The spin of five strongly repelling electrons on a six-site cluster with 10 bonds

The six sites have one orbital each, and the 10 bonds are 1–2–3–4–5–6, 1–4, 2–5, 2–6, 3–6 and 4–6. The Hamiltonian is H = −t Σ hᵢⱼ + U Σ nᵢ↑nᵢ↓, where hᵢⱼ = Σσ (c†ᵢσ cⱼσ + h.c.) hops along a bond. Here t = 1, so energies are in units of t.

This finite Hubbard model holds five electrons, and E(S) is its lowest energy with total spin S. Which spin does the ground state have at large U, and from which U on can that be proved?

Each U that suffices for the proof is rounded up, as are bounds marked ≤. Ratios come from the printed numbers.

The one-electron levels are −3.4609, −0.3493, 0 (twice), 1.3387 and 2.4715. The fully polarized state fills the lowest five, for an energy of −2.4715 at any U. There is one hole, and the product of the matrix elements −t is negative around the loop through sites 2, 3 and 6, so Nagaoka's sign condition fails. Let T be the hopping, P project on states with no doubly occupied site, and Q = 1 − P. At U = ∞ only PTP is left.

S | multiplets in P | in Q | lowest of T | lowest of PTP
1/2 | 30 | 180 | −7.6204 | −2.8681
3/2 | 24 | 60 | −7.2711 | −2.9637
5/2 | 6 | 0 | −2.4715 | −2.4715

The quartet wins at U = ∞, and since that state feels no repulsion, its energy E* ≈ −2.9637 is an upper bound at every U. For another spin, let γ be the height of PTP above E*, and κ the depth of T below E*, so that Q(H − E*)Q ≥ U − κ. With B = QTP, the Schur complement shows that this spin lies above E* once U > κ + ‖B(PTP − E*)⁻¹B†‖, and more crudely once U > κ + ‖B‖²/γ. For S = 1/2 the crude value is about 4.6567 + 21.22/0.0956. Keeping all of QHQ gives the exact U at which the spin passes E*. Each value is rounded up and verified (0.02 s in all), and covers every larger U. S = 5/2 has no states in Q, and stays above E*.

S | κ | γ | ‖B‖² | U that suffices: crude | with the resolvent | with all of QHQ
1/2 | 4.6567 | 0.0956 | 21.22 | 227 | 179 | 173

So the ground state is a quartet for every U ≥ 173. The crude test asks for 1.31 times that, and the resolvent for 1.03 times. The quartet's own energy is lower at finite U, and an upper bound found at one U holds for all smaller U. Using it in place of E* extends the proof a step at a time.

from U | E(3/2) ≤ | first other spin to reach it | proved down to U
173 | −3.0431 | 1/2 | 93.6
93.6 | −3.1100 | 1/2 | 67.4
67.4 | −3.1662 | 1/2 | 54.5
54.5 | −3.2136 | 1/2 | 46.9
46.9 | −3.2534 | 1/2 | 41.9
41.9 | −3.2873 | 1/2 | 38.4
38.4 | −3.3162 | 1/2 | 35.9
35.9 | −3.3402 | 1/2 | 34

Together these prove S = 3/2 for all U ≥ 34, where we stop. Uncertified values of E(S) − E*, for the spins that depend on U, are:

U | S = 1/2 | S = 3/2
5 | −2.204 | −2.101
10 | −1.339 | −1.244
20 | −0.684 | −0.662
50 | −0.228 | −0.272
100 | −0.068 | −0.137
200 | 0.013 | −0.069
500 | 0.063 | −0.028

Other electron numbers N < 6 go the same way.

N | E* | other S | κ | γ | ‖B‖² | U with the resolvent | with all of QHQ
2 | −5.4832 (S = 0) | 1 | −1.6730 | 1.6730 | 0.00 | 0 | 0
3 | −5.2841 (S = 1/2) | 3/2 | −1.4739 | 1.4739 | 0.00 | 0 | 0
4 | −4.2047 (S = 1) | 0 | 3.4157 | 0.0949 | 20.19 | 148 | 141
4 | the same | 2 | −0.3945 | 0.3945 | 0.00 | 0 | 0